Local energies for the quantum dimer model on a graph of twelve sites and 16 bonds

The bonds ⟨ij⟩ are 1–2, 1–3, 2–4, 2–5, 3–5, 3–6, 3–7, 4–8, 5–8, 5–9, 6–10, 7–9, 7–10, 8–11, 9–11, 11–12. The states are the coverings of all sites by disjoint bonds. Each way of re-pairing two dimers has amplitude −t, and adds v to the energy of the covering that allows it. Enclose the lowest eigenvalue E₀ for
  (a) t = 1; v = −3
  (b) t = 3; v = 2
  (c) t = 2; v = −1
  (d) t = 1; v = −1

Bounds are rounded outwards (lower ones down, upper ones up). Percentages come from the rounded numbers as printed.

(a) No off-diagonal element is positive, so by Perron–Frobenius some ground state is nonnegative and has every symmetry. The amplitudes are ψ₁ on [1–2 3–5 4–8 6–10 7–9 11–12], ψ₂ on [1–2 3–6 4–8 5–9 7–10 11–12], ψ₃ on [1–2 3–7 4–8 5–9 6–10 11–12], ψ₄ on [1–3 2–4 5–8 6–10 7–9 11–12], ψ₅ on [1–3 2–5 4–8 6–10 7–9 11–12]. On the amplitudes, H acts as
  (Hψ)₁ = −6ψ₁ − ψ₃ − ψ₅
  (Hψ)₂ = −3ψ₂ − ψ₃
  (Hψ)₃ = −ψ₁ − ψ₂ − 6ψ₃
  (Hψ)₄ = −3ψ₄ − ψ₅
  (Hψ)₅ = −ψ₁ − ψ₄ − 6ψ₅
The row sums are −8, −4, −8, −4, −8, so E₀ ≥ −8 (Gershgorin).

For any positive ψ, the lowest level is a weighted average of the entry-by-entry ratios Hψ/ψ, as the overlap of ψ with that nonnegative ground state shows. So the least ratio is a lower bound (Barta), while ⟨H⟩ is an upper bound. ψ = (5, 1, 4, 1, 4) gives Hψ = (−38, −7, −30, −7, −30), with ratios −7.6, −7, −7.5, −7, −7.5. The least gives E₀ ≥ −38/5 = −7.6, and ⟨H⟩ = (−190 − 7 − 120 − 7 − 120)/(25 + 1 + 16 + 1 + 16) = −444/59 ≤ −7.5254.

ψ = (17, 3, 13, 3, 13) gives Hψ = (−128, −22, −98, −22, −98), with ratios of about −7.53, −7.33, −7.54, −7.33, −7.54. The least gives E₀ ≥ −98/13 ≥ −7.5385, and ⟨H⟩ = (−2176 − 66 − 1274 − 66 − 1274)/(289 + 9 + 169 + 9 + 169) = −4856/645 ≤ −7.5286.

ψ = (64, 11, 49, 11, 49) gives Hψ = (−482, −82, −369, −82, −369), with ratios of about −7.53, −7.45, −7.53, −7.45, −7.53. The least gives E₀ ≥ −241/32 ≥ −7.5313, and ⟨H⟩ = (−30848 − 902 − 18081 − 902 − 18081)/(4096 + 121 + 2401 + 121 + 2401) ≤ −7.5288.

Hence −7.5313 ≤ E₀ ≤ −7.5288, a gap of 0.16% of the trial energy's depth below the best unsymmetrized configuration (at −6). Numerically (uncertified) E₀ ≈ −7.52892, so the lower bound has 95% of the slack.

(b) Now
  (Hψ)₁ = 4ψ₁ − 3ψ₃ − 3ψ₅
  (Hψ)₂ = 2ψ₂ − 3ψ₃
  (Hψ)₃ = −3ψ₁ − 3ψ₂ + 4ψ₃
  (Hψ)₄ = 2ψ₄ − 3ψ₅
  (Hψ)₅ = −3ψ₁ − 3ψ₄ + 4ψ₅
The row sums are −2, −1, −2, −1, −2, so E₀ ≥ −2.

ψ = (18, 14, 17, 14, 17) gives Hψ = (−30, −23, −28, −23, −28), with ratios of about −1.67, −1.64, −1.65, −1.64, −1.65. The least gives E₀ ≥ −5/3 ≥ −1.6667, and ⟨H⟩ = (−540 − 322 − 476 − 322 − 476)/(324 + 196 + 289 + 196 + 289) = −1068/647 ≤ −1.6506.

ψ = (83, 64, 78, 64, 78) gives Hψ = (−136, −106, −129, −106, −129), with ratios of about −1.64, −1.66, −1.65, −1.66, −1.65. The least gives E₀ ≥ −53/32 ≥ −1.6563, and ⟨H⟩ = (−11288 − 6784 − 10062 − 6784 − 10062)/(6889 + 4096 + 6084 + 4096 + 6084) ≤ −1.6507.

Hence −1.6563 ≤ E₀ ≤ −1.6507, a gap of 0.15% of the trial energy's depth below the best unsymmetrized configuration (at 2). Numerically E₀ ≈ −1.65071, so the lower bound has over 99% of the slack.

(c) Now
  (Hψ)₁ = −2ψ₁ − 2ψ₃ − 2ψ₅
  (Hψ)₂ = −ψ₂ − 2ψ₃
  (Hψ)₃ = −2ψ₁ − 2ψ₂ − 2ψ₃
  (Hψ)₄ = −ψ₄ − 2ψ₅
  (Hψ)₅ = −2ψ₁ − 2ψ₄ − 2ψ₅
The row sums are −6, −3, −6, −3, −6, so E₀ ≥ −6.

ψ = (5, 2, 4, 2, 4) gives Hψ = (−26, −10, −22, −10, −22), with ratios −5.2, −5, −5.5, −5, −5.5. The least gives E₀ ≥ −11/2 = −5.5, and ⟨H⟩ = (−130 − 20 − 88 − 20 − 88)/(25 + 4 + 16 + 4 + 16) = −346/65 ≤ −5.3230.

ψ = (18, 7, 15, 7, 15) gives Hψ = (−96, −37, −80, −37, −80), with ratios of about −5.33, −5.29, −5.33, −5.29, −5.33. The least gives E₀ ≥ −16/3 ≥ −5.3334, and ⟨H⟩ = (−1728 − 259 − 1200 − 259 − 1200)/(324 + 49 + 225 + 49 + 225) = −2323/436 ≤ −5.3279.

Hence −5.3334 ≤ E₀ ≤ −5.3279, a gap of 0.17% of the trial energy's depth below the best unsymmetrized configuration (at −2). Numerically E₀ ≈ −5.32803, so the lower bound has 98% of the slack.

(d) Now
  (Hψ)₁ = −2ψ₁ − ψ₃ − ψ₅
  (Hψ)₂ = −ψ₂ − ψ₃
  (Hψ)₃ = −ψ₁ − ψ₂ − 2ψ₃
  (Hψ)₄ = −ψ₄ − ψ₅
  (Hψ)₅ = −ψ₁ − ψ₄ − 2ψ₅
The row sums are −4, −2, −4, −2, −4, so E₀ ≥ −4.

ψ = (6, 2, 5, 2, 5) gives Hψ = (−22, −7, −18, −7, −18), with ratios of about −3.67, −3.5, −3.6, −3.5, −3.6. The least gives E₀ ≥ −11/3 ≥ −3.6667, and ⟨H⟩ = (−132 − 14 − 90 − 14 − 90)/(36 + 4 + 25 + 4 + 25) = −170/47 ≤ −3.6170.

ψ = (16, 5, 13, 5, 13) gives Hψ = (−58, −18, −47, −18, −47), with ratios of about −3.625, −3.6, −3.62, −3.6, −3.62. The least gives E₀ ≥ −29/8 = −3.625, and ⟨H⟩ = (−928 − 90 − 611 − 90 − 611)/(256 + 25 + 169 + 25 + 169) = −1165/322 ≤ −3.6180.

ψ = (42, 13, 34, 13, 34) gives Hψ = (−152, −47, −123, −47, −123), with ratios of about −3.62, −3.62, −3.62, −3.62, −3.62. The least gives E₀ ≥ −76/21 ≥ −3.6191, and ⟨H⟩ = (−6384 − 611 − 4182 − 611 − 4182)/(1764 + 169 + 1156 + 169 + 1156) = −7985/2207 ≤ −3.6180.

Hence −3.6191 ≤ E₀ ≤ −3.6180, a gap of 0.068% of the trial energy's depth below the best unsymmetrized configuration (at −2). Numerically E₀ ≈ −3.61803, so the lower bound has 97% of the slack.